Is there a gap in a qutrit chain with the moves 02 ↔ 11, 12 ↔ 21 and 20 ↔ 22?

Each site of an infinite chain has the states |0⟩, |1⟩, |2⟩, and H = Σhᵢ, where hᵢ acts on 2 consecutive sites as P₁ + P₂ + P₃ + P₄, with orthogonal projectors on
P₁: |02⟩ − |11⟩
P₂: |12⟩ − 3|21⟩
P₃: |20⟩ − |22⟩
P₄: |01⟩
Bound Δ, the infimum of the positive spectrum over all finite defects and domain walls between zero-energy states.

All bounds are rounded outwards (lower ones down, upper ones up). The percentage width comes from the printed bounds, as does the percentage after “at least”, which is rounded down.

Up to period 3, the repeating pattern on which no term acts is 0.

Upper bounds. H maps a finite defect in such patterns only to other shapes and positions of it, and any positive level among these is at least Δ (z is the Bloch phase per step, tried at ±1). A search of hundreds of defects for low levels gave these examples:
- …000 1 000… cannot move. On it H = 1.
- …000 2 000… reaches more than 1000 shapes. Keeping 3, 10, 40, 200, 1000 of them, always adding the narrowest neighbour (widths up to 2, 4, 5, 6, 8), and minimizing ⟨H²⟩/⟨H⟩, which ignores zero modes, gives Δ ≤ 0.633, 0.431, 0.397, 0.390, 0.388, the last at z = 1.

On 3 sites, h₁+h₂ splits the strings on which it acts into connected classes:
001 (and 2 more with this spectrum): 1
002 011: [[1,−1], [−1,3]]/2, characteristic polynomial 2x² − 4x + 1, eigenvalues (2 − √2)/2, (2 + √2)/2
012 021 102 111: [[11,−3,0,0], [−3,14,0,−5], [0,0,5,−5], [0,−5,−5,10]]/10, characteristic polynomial 40x⁴ − 160x³ + 208x² − 96x + 9, eigenvalues 0.124, 0.820, 1.18, 1.88
the 10 strings connected to 020: eigenvalues 0, 0.0471, 0.272, 0.396, 0.809, …
120 122 201 210 212 221: [[6,−5,0,−3,0,0], [−5,6,0,0,−3,0], [0,0,15,0,0,−5], [−3,0,0,9,0,0], [0,−3,0,0,10,−3], [0,0,−5,0,−3,14]]/10, characteristic polynomial 4000x⁶ − 24000x⁵ + 55440x⁴ − 61760x³ + 33218x² − 6916x + 9, eigenvalues 0.00131, 0.647, 0.865, 1.13, …

Lower bounds. Let εₘ be the least nonzero level of m consecutive terms with open ends. Terms more than 1 apart commute, so their products are ≥ 0, and ‖h‖ ≤ 1. Squaring the block and adding its translates, as Knabe did, then gives Δ ≥ (mεₘ − 1)/(m − 1), which no length below makes positive. More flexibly, a semidefinite program makes Σᵢⱼhᵢhⱼ/(m − |i − j|) − γΣhᵢ/m + Y⊗1 − 1⊗Y ≥ 0 on the block, where Y acts on the excited states of m − 1 terms, within each class of strings that they connect. Over all translates Y cancels and only distant products are missing, so H² ≥ γH and Δ ≥ γ.
m | largest matrix | εₘ ≥ | in the class of | unknowns in Y | γ | seconds
2 | 10 | 0.00130 | 120 | 4 | fails (≈ −0.82) | 0.02
3 | 35 | 0.0288 | 0020 | 82 | 0.111 | 0.06
4 | 109 | 0.0573 | 00020 | 1117 | 0.338 | 0.8
5 | 344 | 0.0694 | 000020 | – | not run | 0.1

What mattered at m = 4. Each version of that inequality is limited by a worst block state (uncertified), whose products at distance 0, 1, … add up to about the best γ, in units of its energy. With Y = 0 it has 6, 33, 44, 17% of its energy on successive terms, whereas Y forces equal shares.
version | % of its energy in the leading parts of h | products by distance | γ
Y = 0 | P₃: 56, P₁: 28, P₂: 14, P₄: 2 | 1.000, −1.323, 0.113, 0.004 | none
no products beyond distance 1 | P₁: 40, P₄: 33, P₃: 18, P₂: 9 | 1.000, −0.805 | 0.195
full | P₄: 41, P₁: 40, P₃: 16, P₂: 3 | 1.000, −0.752, 0.066, 0.024 | 0.338

So 0.338 ≤ Δ ≤ 0.388, a width of 13% of the upper bound. The level ε₅ ≤ 0.0695, with 8, 30, 36, 21, 5% of its energy on successive terms, lies at least 79% below Δ: the ends put it inside the bulk gap.